Lowest subband of a wire of L-shaped section with 350 meV barriers

In this cross-section the outer rectangles reach to infinity. The inner columns are 5 and 8 nm wide, and the inner rows, from the top, 8 and 3 nm high.

  1    2    3    4
  5   [6]   7    8
  9  [10] [11]  12
 13   14   15   16

Brackets mark the well material, with V = 0 and effective mass m = 0.067. Elsewhere V = 350 meV and m = 0.1. Bound the lowest level E of −∇·c∇ + V in the plane, where c = (38.1/m) meV·nm². Where is the coarse lower bound's slack?

Bounds are rounded outwards (lower ones down, upper ones up). Gaps come from the printed bounds.

In meV and nm, c = 568.7 in the well and 381.0 outside. Motion along any one column or row costs at least that line's one-dimensional lowest level ε.

line | well widths | ε ≥
column 1, 5, 9, 13 | no well | 350
column 2, 6, 10, 14 | 11 nm | 28.1
column 3, 7, 11, 15 | 3 nm | 147.6
column 4, 8, 12, 16 | no well | 350
row 1, 2, 3, 4 | no well | 350
row 5, 6, 7, 8 | 5 nm | 84.8
row 9, 10, 11, 12 | 13 nm | 21.6
row 13, 14, 15, 16 | no well | 350

With ε as the potential along the other axis, and the smaller c throughout, the adiabatic bound is E ≥ 85.4 by columns and 89.2 by rows. Hard walls around a 5×11 nm rectangle give E ≤ 568.7×146π²/3025 ≤ 271.0, already a bound state.

Hersch's method gives each shared border its own number p, and adds p∫ψ² over that border to the energy on one side and −p∫ψ² on the other, which changes nothing in total. Each rectangle then separates into intervals with these Robin coefficients at their ends (c∂ψ/∂n + pψ = 0), and E is at least the lowest rectangle's level. The table gives each interval's two coefficients and its ground state, with rounded constants and coordinates measured within the rectangle, and adds up the exact levels, each rounded down.

rectangle | x ends: ground state | y ends: ground state | level ≥
1 | (open, −208): exp(0.546x) | (−224, open): exp(−0.588y) | 350 − 113.6 − 131.7 = 104.7
2 | (208, 288): sin(0.403(5−x) + 0.49) | (−342, open): exp(−0.898y) | 350 + 61.9 − 307.0 = 104.9
3 | (−288, 302): sinh(0.756(8−x) + 1.9) | (−104, open): exp(−0.273y) | 350 − 217.8 − 28.4 = 103.8
4 | (−302, open): exp(−0.793x) | (−46, open): exp(−0.121y) | 350 − 239.4 − 5.6 = 105.0
5 | (open, −316): exp(0.829x) | (48, 224): sin(0.218(8−y) + 0.35) | 350 − 262.1 + 18.0 = 105.9
6 | (316, 276): cos(0.377x − 0.97) | (38, 342): sin(0.197(8−y) + 0.32) | 80.8 + 22.1 = 102.9
7 | (−276, 16): cosh(0.724(8−x) + 0.058) | (−134, 104): cosh(0.352(8−y) + 1.0) | 350 − 200.0 − 47.3 = 102.7
8 | (−16, open): exp(−0.0420x) | (−306, 46): cosh(0.803(8−y) + 0.15) | 350 − 0.7 − 245.8 = 103.5
9 | (open, −318): exp(0.835x) | (220, −48): sin(0.230y + 0.38) | 350 − 265.5 + 20.1 = 104.6
10 | (318, 96): sin(0.312x + 0.51) | (324, −38): sin(0.291y + 0.47) | 55.2 + 48.1 = 103.3
11 | (−96, 372): sinh(0.151(8−x) + 0.24) | (306, 134): cos(0.451y − 0.87) | −13.0 + 115.8 = 102.8
12 | (−372, open): exp(−0.976x) | (186, 306): cos(0.560y − 0.72) | 350 − 363.3 + 119.3 = 106.0
13 | (open, −212): exp(0.556x) | (open, −220): exp(0.577y) | 350 − 118.0 − 127.1 = 104.9
14 | (212, 38): sin(0.286x + 0.48) | (open, −324): exp(0.850y) | 350 + 31.2 − 275.6 = 105.6
15 | (−38, 244): sin(0.0389(8−x) + 0.061) | (open, −306): exp(0.803y) | 350 + 0.5 − 245.8 = 104.7
16 | (−244, open): exp(−0.640x) | (open, −186): exp(0.488y) | 350 − 156.3 − 90.9 = 102.8

Hence E ≥ 102.7, set by rectangle 7. Subdividing tightens this. Each row below uses the optimal p on its grid for the lower bound, and Rayleigh–Ritz with piecewise biquadratic functions for the upper one. Those end in exponential tails.

parts per inner side | per open side | numbers p | lower | upper | gap/upper | time
1 | 1 | 24 | 103.2 | 109.2 | 5.5% | 8 ms
2 | 2 | 112 | 104.4 | 106.5 | 2.0% | 20 ms
4 | 4 | 480 | 105.15 | 105.64 | 0.46% | 60 ms
8 | 8 | 1984 | 105.40 | 105.52 | 0.11% | 0.3 s
16 | 17 | 8580 | 105.477 | 105.504 | 0.026% | 1.6 s

Against 105.504, the adiabatic 89.2 is 15% too low, Hersch's 102.7 is 2.7% too low, and the hard-wall value is 2.57 times as high.

With undivided rectangles, the best p makes all 16 levels equal, and their Lagrange multipliers act as probabilities. On the best trial state the 16 inequalities have a total slack of 105.504 − 103.2 ≈ 2.3. The shares, uncertified, are:

rectangle | multiplier | trial probability | slack
6 | 60.8% | 62.9% | 9.2%
10 | 18.8% | 19.6% | 12.4%
11 | 9.5% | 6.2% | 18.2%
7 | 4.2% | 4.6% | 56.0%
5 | 3.0% | 3.2% | 0.2%
14 | 1.2% | 1.3% | 0.4%
9 | 0.7% | 0.8% | 0.1%
2 | 0.6% | 0.6% | 0.5%
15 | 1.0% | 0.6% | 0.7%
3 | <0.1% | 0.1% | 1.5%
the other six together | 0.2% | 0.1% | 0.8%